Weighted clusters for the spin-1/2 Heisenberg model on an eight-coordinated hexagonal net, J = (1, 0.8)

Spins 1/2 sit on an infinite eight-coordinated hexagonal net. Its 3D cell has three sites (A1 to A3), and A2(1,2,0) is A2 shifted by (1,2,0) cells. Each cell's twelve bonds form two symmetry classes:
class 1, J₁ = 1: A1–A2, A1–A2(1,2,0), A1–A3, A1–A3(2,1,0), A2–A3(0,0,1), A2–A3(1,−1,1) (making separate nets)
class 2, J₂ = 0.8: A1–A2(−1,0,0), A1–A2(2,2,0), A1–A3(0,1,0), A1–A3(2,0,0), A2–A3(1,1,1), A2–A3(0,−2,1) (making separate nets)
H = Σ J Sᵢ·Sⱼ counts each bond once, with ħ = 1. Bound the ground-state energy per site, e.

Bounds are rounded outwards (lower ones down, upper ones up), and a tiny safety margin can shift even round values. Gaps and percentages come from the printed numbers.

Let c₁, c₂ be the means of ⟨S·S⟩ over each class. Then e = 2c₁ + 1.6 c₂. Adding angular momenta shows 4c₁ ≥ −3/2 on a four-arm star (A1, A2, A3, A2(1,2,0), A3(2,1,0)) and 4c₁ + 4c₂ ≥ −5/2 on an eight-arm star. Multiplying by 0.1 and 0.4 and summing gives e ≥ −1.1500.

Any state bounds e from above. These repeat a unit along the given cell vectors, perhaps with commuting or disjoint gates on top, so that interval arithmetic can evaluate them on the infinite lattice.
optimized unit | repeated by | e ≤
six unentangled spins | (1,0,0) (0,1,0) (0,0,2) | −0.9 + 10⁻⁶
six spins with 24 commuting gates exp(−iθSᶻSᶻ), one a bond, in local axes | (1,0,0) (0,1,0) (0,0,2) | −1.0210
one 12-site cluster | (1,2,0) (1,0,0) (0,0,2) | −0.9432
one 12-site cluster joined by three 4-site gates | (1,2,0) (1,0,0) (0,0,2) | −0.9711

For Anderson's cluster bound, spread one cell's total couplings, 6 for c₁ and 4.8 for c₂, over the matching terms in a cluster, to make an operator W. Averaged over its symmetry copies, ⟨W⟩ = 3e in the ground state, so e ≥ λ/3 for its lowest eigenvalue λ. The weights can be tuned, and other terms added with weights that cancel over equivalent places, since neither changes that average. These are five of 46 clusters tried with tuned weights, each the best trade-off of bound and simplicity in its size range, except V, picked as a weaker contrast:
I, A1 with four of its eight neighbours: A1, A3, A3(2,1,0), A3(0,1,0), A3(2,0,0)
II, a class-1 bond with six of its 14 neighbours: A1, A2, A1(1,0,0), A2(2,2,0), A2(−1,0,0), A1(−2,−2,0), A2(1,2,0), A3
III, a class-1 bond with nine of its 14 neighbours: A1, A2, A1(1,0,0), A2(2,2,0), A2(−1,0,0), A1(−2,−2,0), A1(−1,−2,0), A2(1,2,0), A3, A3(0,0,1), A3(2,0,0)
IV, A1 with its eight neighbours and four further sites: A1, A3, A3(2,1,0), A2, A2(1,2,0), A3(0,1,0), A3(2,0,0), A2(−1,0,0), A2(2,2,0), A1(1,0,0), A1(−1,0,0), A1(0,1,0), A1(0,−1,0)
V, a square with eight of its 24 neighbours and one further site: A1, A3, A1(0,−1,0), A3(2,0,0), A2(0,−1,0), A2(1,2,0), A3(1,0,1), A3(0,−1,0), A3(2,1,0), A1(2,0,0), A1(−2,−1,0), A2(0,0,−1), A2(1,1,−1)

The table has certified lower bounds on e, with the number of free weights in brackets. The gap is from a row's best bound to the best trial state's energy, relative to that energy's magnitude, 1.0210.
cluster | sites | bonds by class | equal weights | tuned weights | added pair terms | added four-site terms | gap | seconds
I | 5 | 2+2 | −1.3570 | none free | none free | none free | 33% | <0.1
II | 8 | 5+4 | −1.4113 | −1.2631 (7) | −1.2628 (10) | −1.2628 (16) | 24% | 0.2
III | 11 | 7+5 | −1.3189 | −1.2037 (10) | −1.2032 (25) | not run | 18% | 5
IV | 13 | 8+8 | −1.3902 | −1.1279 (6) | −1.1275 (14) | not run | 10% | 2
V | 13 | 10+6 | −1.4463 | −1.3690 (6) | −1.3480 (14) | not run | 32% | 2
On IV, tuned weights close 71% of the gap from −1.3902 and added pair terms 0.11%. The 11 sites of III beat the 13 of V by 0.1448.

Number the sites of IV from 1 to 13. Each row's terms share its weight evenly.
for | terms | equal weight | mean in a ground state of that W | tuned weight
c₁ | 1–2, 1–3 | 1.5 | −0.308 | 3
c₁ | 1–4, 1–5 | 1.5 | −0.308 | 3
c₁ | 6–12, 7–13 | 1.5 | −0.560 | 0
c₁ | 8–11, 9–10 | 1.5 | −0.560 | 0
c₂ | 1–6, 1–7 | 1.2 | −0.240 | 2.4
c₂ | 1–8, 1–9 | 1.2 | −0.240 | 2.4
c₂ | 2–13, 3–12 | 1.2 | −0.411 | 0
c₂ | 4–10, 5–11 | 1.2 | −0.411 | 0
Equal weights let c₁ be −0.560 on 6–12 but −0.308 on the equivalent 1–2. Tuning gives these two terms the weights 0 and 1.5, and both means become −0.326 in a mixture of the tuned W's lowest states. For total Sᶻ = 7/2, 9/2, 11/2, 13/2, W's lowest levels are −3.3844, −3.3844, −3.3844, 2.7000, and no other sector goes below the least of them. With these rounded weights, interval Cholesky factorization proves W ≥ −3.3844, so e ≥ −1.1282. The table's −1.1279 comes from a separate certificate, with the weights tuned to seven decimals.

The best lower bound is the table's entry for IV with added pair terms, whose certificate isn't printed. So −1.1275 ≤ e ≤ −1.0210, which is 0.1210 to 0.2275 below the unentangled state's −0.9. Quantum Monte Carlo on 1200 sites at temperature 1/40 gives an uncertified −1.0292 ± 0.0002, 92% of the way from the lower bound to the upper.
uncertified mean | optimum of cluster IV | best trial state | difference × coefficient in e
c₁ | −0.3239 | −0.2916 | 0.0646
c₂ | −0.2998 | −0.2737 | 0.0418
The last column adds up to 0.1064, which differs from cluster IV's gap of 0.1065 owing to rounding.

Retuning cluster IV, without added terms, at other values of J₂ gives these bounds, beside its uncertified means:
J₂ | e ≥ | c₁ | c₂
0.2 | −0.8180 | −0.37 | −0.20
0.4 | −0.9080 | −0.36 | −0.25
0.6 | −1.0129 | −0.34 | −0.28
1 | −1.2501 | −0.31 | −0.31
1.2 | −1.3774 | −0.30 | −0.32
1.6 | −1.6428 | −0.28 | −0.34
Used as a trial state at another J₂, the original ground state has energy e + (2c₂)(J₂ − 0.8), which can't be below that row's bound. Since e ≤ −1.0210, J₂ = 1.6 gives c₂ ≥ (−1.6428 + 1.0210)/1.6 ≥ −0.389 and J₂ = 0.2 gives c₂ ≤ (−0.8180 + 1.0210)/(−1.2) ≤ −0.169.